6 to 24 fermions held together by a power-law potential in two dimensions

N identical fermions move in the two-dimensional continuum at zero total momentum, with H = Σpᵢ²/2m + Σv(rᵢⱼ) over all pairs and v(r) = r^(3/2). Units are ħ = m = 1. They have three spin states. Bound the bottom E of the spectrum when these hold 2 + 2 + 2, 4 + 1 + 1, 7 + 7 + 5 or 15 + 6 + 3 particles.

Bounds are rounded outwards (lower ones down, upper ones up), with each boson energy in the summary rounded up. Gaps come from the printed numbers.

Pairs. At zero total momentum H is the sum over pairs of ap² + v with a = 2/N (Hall–Post), so an even pair is above that operator's lowest even level, and an odd pair above its lowest odd one. Even pairs outnumber odd ones by at most Σ(column − row) over the Young diagram whose columns are the spin populations.
Stars. H is also half the sum, over each choice of a central particle, of the others moving independently around it in ap² + v with a = 1/(N − 1) (Lévy-Leblond). They must fill its levels by Pauli's rule. Let Fₙ be the sum of the lowest n states; labels such as 1p count the levels within a partial wave. A spin state with n particles then contributes [(N − n)Fₙ + nFₙ₋₁]/2.
Upper bounds come from determinants of oscillator orbitals, the lowest being exp(−r²/2s), filled in the order x, y, xx, xy, …. With Q quanta, their internal kinetic energy is (Q + (N − 1))/2s, and their potential energy is a sum of Talmi integrals Iₖ, the means of v in the densities r²ᵏ exp(−r²/2s). As v is concave in r², any tangent α + λr² lies above it, and that solvable problem bounds E from the same side (envelope theory).

N = 2 + 2 + 2. At a = 1/3 the even and odd levels are at least 1.176 and 2.181. The diagram gives 3, so at least 6 of the 15 pairs are odd, and E ≥ 9 × 1.176 + 6 × 2.181 ≥ 23.67. At a = 1/5 the lowest states are at or above 0.945 (1s) and 1.752 (1p ×2), so E ≥ 6 F₂ + 3 F₁ = 6 × 2.697 + 3 × 0.945 ≥ 19.01. The determinant has Q = 3 and ⟨H⟩ = 4/s + (33/4)I₀ + (9/2)I₁ + (9/4)I₂. At s = 0.351, I₀, I₁, … ≈ 0.7049, 1.233, 1.696, so ⟨H⟩ ≈ 11.40 + 15.18 and E ≤ 26.58. The tangent at r = 1.04 has α ≈ 0.2651 and λ ≈ 0.7354, so E ≤ 15α + 8√(12λ) ≤ 27.75.

N = 4 + 1 + 1. At a = 1/3 the even and odd levels are at least 1.176 and 2.181. The diagram gives −3, so at least 9 of the 15 pairs are odd, and E ≥ 6 × 1.176 + 9 × 2.181 ≥ 26.68. At a = 1/5 the lowest states are at or above 0.945 (1s), 1.752 (1p ×2) and 2.449 (2s), so E ≥ F₄ + 2 F₃ + 5 F₁ = 1 × 6.898 + 2 × 4.449 + 5 × 0.945 ≥ 20.52. The determinant has Q = 4 and ⟨H⟩ = 4.5/s + (23/4)I₀ + (35/4)I₁ − (7/4)I₂ + (9/4)I₃. At s = 0.356, I₀, I₁, … ≈ 0.7124, 1.247, 1.714, 2.143, so ⟨H⟩ ≈ 12.64 + 16.83 and E ≤ 29.47. The tangent at r = 1.11 has α ≈ 0.2924 and λ ≈ 0.7119, so E ≤ 15α + 9√(12λ) ≤ 30.70.

N = 7 + 7 + 5. At a = 2/19 the even and odd levels are at least 0.718 and 1.331. The diagram gives −35, so at least 103 of the 171 pairs are odd, and E ≥ 68 × 0.718 + 103 × 1.331 ≥ 185.9. At a = 1/18 the lowest states are at or above 0.546 (1s), 1.012 (1p ×2), 1.414 (2s), 1.444 (1d ×2) and 1.819 (2p ×2), so E ≥ 12 F₇ + 7 F₆ + 7 F₅ + 2.5 F₄ = 12 × 8.691 + 7 × 6.872 + 7 × 5.428 + 2.5 × 3.984 ≥ 200.3. The determinant has Q = 28 and ⟨H⟩ ≈ 23/s + 542.05 s^(3/4). At s = 0.194, ⟨H⟩ ≈ 118.56 + 158.45 and E ≤ 277.1. The tangent at r = 0.975 has α ≈ 0.2407 and λ ≈ 0.7596, so E ≤ 171α + 46√(38λ) ≤ 288.3.

N = 15 + 6 + 3. At a = 1/12 the even and odd levels are at least 0.649 and 1.204. The diagram gives −111, so on average at least 193.5 of the 276 pairs are odd, and E ≥ 82.5 × 0.649 + 193.5 × 1.204 ≥ 286.5. At a = 1/23 the lowest states are at or above 0.491 (1s), 0.911 (1p ×2), 1.273 (2s), 1.300 (1d ×2), 1.638 (2p ×2), 1.671 (1f ×2), 1.975 (3s), 1.993 (2d ×2) and 2.029 (1g ×2), so E ≥ 4.5 F₁₅ + 7.5 F₁₄ + 9 F₆ + 3 F₅ + 10.5 F₃ + 1.5 F₂ = 4.5 × 22.823 + 7.5 × 20.794 + 9 × 6.186 + 3 × 4.886 + 10.5 × 2.313 + 1.5 × 1.402 ≥ 355.3. The determinant has Q = 50 and ⟨H⟩ ≈ 36.5/s + 1029.2 s^(3/4). At s = 0.175, ⟨H⟩ ≈ 208.6 + 278.5 and E ≤ 487.1. The tangent at r = 1.03 has α ≈ 0.26133 and λ ≈ 0.73900, so E ≤ 276α + 73√(48λ) ≤ 507.0.

Summary. The first bound puts every pair in the even level. The gap is between the best lower bound and the upper one, relative to the trial state's kinetic energy.
N | no Pauli rule | parity | stars | upper bound | gap
2 + 2 + 2 | 17.64 | 23.67 | 19.01 | 26.58 | 26% (parity)
4 + 1 + 1 | 17.64 | 26.68 | 20.52 | 29.47 | 22% (parity)
7 + 7 + 5 | 122.7 | 185.9 | 200.3 | 277.1 | 65% (stars)
15 + 6 + 3 | 179.1 | 286.5 | 355.3 | 487.1 | 63% (stars)
Subtracting the energy of a Gaussian state of as many bosons proves that antisymmetry costs at least 23.67 − 17.68 = 5.99 for N = 2 + 2 + 2, 26.68 − 17.68 = 9.00 for N = 4 + 1 + 1, 200.3 − 123.0 = 77.3 for N = 19 and 355.3 − 179.5 = 175.8 for N = 24.